Bottom of the lowest band, from local energies, in a hexagonal lattice with plane group p6mm

A particle in the infinite continuum has H = −∇² + V, where

V = −1.5 C₁ + 1.5 C₂ − C₃ + 0.4 C₄
C₁ = cos x + cos y + cos(x − y)
C₂ = cos(2x − y) + cos(x − 2y) + cos(x + y)
C₃ = cos 2x + cos 2y + cos(2x − 2y)
C₄ = cos(3x − 2y) + cos(3x − y) + cos(2x − 3y) + cos(2x + y) + cos(x − 3y) + cos(x + 2y)

The coordinates are the phases bᵢ·r of the cell's reciprocal basis, so ∇² = ∂x² + ∂x∂y + ∂y², with energies in units of ħ²b₁²/2m. Reciprocal vectors G = (h, j) have integer entries, and |G|² = h² + hj + j². Bound the least energy E₀, which is measured from V's mean.

Bounds are rounded outwards (lower ones down, upper ones up). Percentages come from the printed numbers.

Term by term V ≥ −(1.5×3 + 1.5×3 + 1×3 + 0.4×6) = −14.4, and subdividing the cell proves V ≥ v = −3.81. To improve on E₀ ≥ −3.81, write H = (∇ + ∇S)†·(∇ + ∇S) + ε, with S real and periodic. Here ε = V + ∇²S − |∇S|² is the local energy of exp(−S). The first term is nonnegative and annihilates exp(−S), so min ε ≤ E₀ ≤ max ε (Barta).

Build S from C₁, C₂, C₃ and C₄. Each symmetrized wave C below has −∇²C = tC, so its coefficient in ∇Cᵢ·∇Cⱼ is that in CᵢCⱼ times (tᵢ + tⱼ − t)/2.

wave | t | size at most
C₁ | 1 | 3
C₂ | 3 | 3
C₃ | 4 | 3
C₄ | 7 | 6
C₅ = cos 3x + cos 3y + cos(3x − 3y) | 9 | 3
C₆ = cos(4x − 2y) + cos(2x − 4y) + cos(2x + 2y) | 12 | 3
C₇ = cos(4x − 3y) + cos(4x − y) + cos(3x − 4y) + cos(3x + y) + cos(x − 4y) + cos(x + 3y) | 13 | 6
C₈ = cos 4x + cos 4y + cos(4x − 4y) | 16 | 3
C₉ = cos(5x − 3y) + cos(5x − 2y) + cos(3x − 5y) + cos(3x + 2y) + cos(2x − 5y) + cos(2x + 3y) | 19 | 6
C₁₀ = cos(5x − 4y) + cos(5x − y) + cos(4x − 5y) + cos(4x + y) + cos(x − 5y) + cos(x + 4y) | 21 | 6
C₁₁ = cos 5x + cos 5y + cos(5x − 5y) | 25 | 3
C₁₂ = cos(6x − 3y) + cos(3x − 6y) + cos(3x + 3y) | 27 | 3
C₁₃ = cos(6x − 4y) + cos(6x − 2y) + cos(4x − 6y) + cos(4x + 2y) + cos(2x − 6y) + cos(2x + 4y) | 28 | 6

C₁² = 3/2 + C₁ + C₂ + (1/2) C₃, so |∇C₁|² = 3/2 + (1/2) C₁ − (1/2) C₂ − (1/2) C₃
C₁C₂ = C₁ + C₃ + (1/2) C₄, so ∇C₁·∇C₂ = (3/2) C₁ − (3/4) C₄
C₁C₃ = (1/2) C₁ + C₂ + (1/2) C₄ + (1/2) C₅, so ∇C₁·∇C₃ = C₁ + C₂ − (1/2) C₄ − C₅
C₁C₄ = C₂ + C₃ + (1/2) C₄ + C₅ + C₆ + (1/2) C₇, so ∇C₁·∇C₄ = (5/2) C₂ + 2 C₃ + (1/4) C₄ − (1/2) C₅ − 2 C₆ − (5/4) C₇
C₂² = 3/2 + C₂ + C₅ + (1/2) C₆, so |∇C₂|² = 9/2 + (3/2) C₂ − (3/2) C₅ − (3/2) C₆
C₂C₃ = C₁ + (1/2) C₄ + (1/2) C₇, so ∇C₂·∇C₃ = 3 C₁ − (3/2) C₇
C₂C₄ = C₁ + C₃ + (1/2) C₄ + (1/2) C₇ + C₈ + (1/2) C₉, so ∇C₂·∇C₄ = (9/2) C₁ + 3 C₃ + (3/4) C₄ − (3/4) C₇ − 3 C₈ − (9/4) C₉
C₃² = 3/2 + C₃ + C₆ + (1/2) C₈, so |∇C₃|² = 6 + 2 C₃ − 2 C₆ − 2 C₈
C₃C₄ = C₁ + C₂ + C₅ + (1/2) C₇ + (1/2) C₉ + (1/2) C₁₀, so ∇C₃·∇C₄ = 5 C₁ + 4 C₂ + C₅ − (1/2) C₇ − 2 C₉ − (5/2) C₁₀
C₄² = 3 + C₁ + C₂ + C₄ + C₆ + C₈ + C₁₀ + C₁₁ + C₁₂ + (1/2) C₁₃, so |∇C₄|² = 21 + (13/2) C₁ + (11/2) C₂ + (7/2) C₄ + C₆ − C₈ − (7/2) C₁₀ − (11/2) C₁₁ − (13/2) C₁₂ − (7/2) C₁₃

For S = s₁C₁ + s₂C₂ + s₃C₃ + s₄C₄, ε has mean −1.5 s₁² − 4.5 s₂² − 6 s₃² − 21 s₄², and its terms include C₁ times −1.5 − s₁ − 0.5 s₁² − 3 s₁s₂ − 2 s₁s₃ − 6 s₂s₃ − 9 s₂s₄ − 10 s₃s₄ − 6.5 s₄², C₂ times 1.5 − 3 s₂ + 0.5 s₁² − 2 s₁s₃ − 5 s₁s₄ − 1.5 s₂² − 8 s₃s₄ − 5.5 s₄², C₃ times −1 − 4 s₃ + 0.5 s₁² − 4 s₁s₄ − 6 s₂s₄ − 2 s₃² and C₄ times 0.4 − 7 s₄ + 1.5 s₁s₂ + s₁s₃ − 0.5 s₁s₄ − 1.5 s₂s₄ − 3.5 s₄².

The coefficients −1.5, 0.5, −0.25 and 2/35 would make ∇²S cancel V. Tuned for a term-by-term estimate, S = −0.71 C₁ + 0.44 C₂ − 0.084 C₃ − 0.001 C₄ gives
ε = −1.669707 + 0.0007435 C₁ + 0.0181425 C₂ − 0.426262 C₃ − 0.0016585 C₄ + 0.410222 C₅ + 0.307351 C₆ − 0.109681 C₇ + 0.011473 C₈ − 0.001644 C₉ + 0.0004235 C₁₀ + 0.0000055 C₁₁ + 0.0000065 C₁₂ + 0.0000035 C₁₃.
The waves add up to at most 4.204 in size, so E₀ ≥ −5.88, which is no better than v.

Tuned for the true minimum, S = −0.54 C₁ + 0.26 C₂ − 0.11 C₃ + 0.039 C₄ gives
ε = −0.846141 − 0.6900465 C₁ + 0.7768545 C₂ − 0.415 C₃ − 0.0342035 C₄ + 0.20772 C₅ + 0.039839 C₆ − 0.12753 C₇ + 0.086561 C₈ + 0.02847 C₉ − 0.0161265 C₁₀ + 0.0083655 C₁₁ + 0.0098865 C₁₂ + 0.0053235 C₁₃.
Subdivision proves −1.87 ≤ ε ≤ 4.1 everywhere.

Since min ε is concave in S, it can be maximized numerically, and then proved by subdivision. The listed waves join S in order of their terms' sizes in the last ε above. The shortfall is measured from the upper end of −1.72774 ≤ E₀ ≤ −1.72773, which Ritz's method and a Schur complement give in 506 fully symmetric functions (the ground state is positive, so it has that symmetry).

waves in S | rounded coefficients of C₁, C₂, C₃, C₄ | E₀ ≥ | relative shortfall | time
C₁, C₂, C₃ and C₄ | −0.54, 0.25, −0.10, 0.039 | −1.86 | 7.7% | 68 ms
+ C₅, C₇ | −0.63, 0.30, −0.12, 0.035 | −1.816 | 5.1% | 0.1 s
+ C₆, C₈, C₉ | −0.70, 0.34, −0.12, 0.032 | −1.7375 | 0.57% | 0.7 s
+ C₁₀, C₁₁, C₁₂, C₁₃ | −0.72, 0.37, −0.13, 0.024 | −1.7362 | 0.49% | 1.5 s

The dual of the first row minimizes the energy over densities subject only to the uncertainty relation ⟨−∇²⟩ ≥ (1/4) ⟨C₁⟩²/⟨3/2 + (1/2) C₁ − (1/2) C₂ − (1/2) C₃⟩ and those for other mixtures of C₁, C₂, C₃ and C₄. These means are uncertified:

mean of | relaxed density | ground state
C₁ | 1.3 | 1.5
C₂ | 0.20 | 0.27
C₃ | 0.32 | 0.14
C₄ | −0.71 | −0.43
−∇² | 0.45 | 0.50

Second-order perturbation theory gives −1.5²×(3/2)/1 − 1.5²×(3/2)/3 − 1²×(3/2)/4 − 0.4²×3/7 ≈ −4.944, which is provably too low, by about 186% of |E₀|.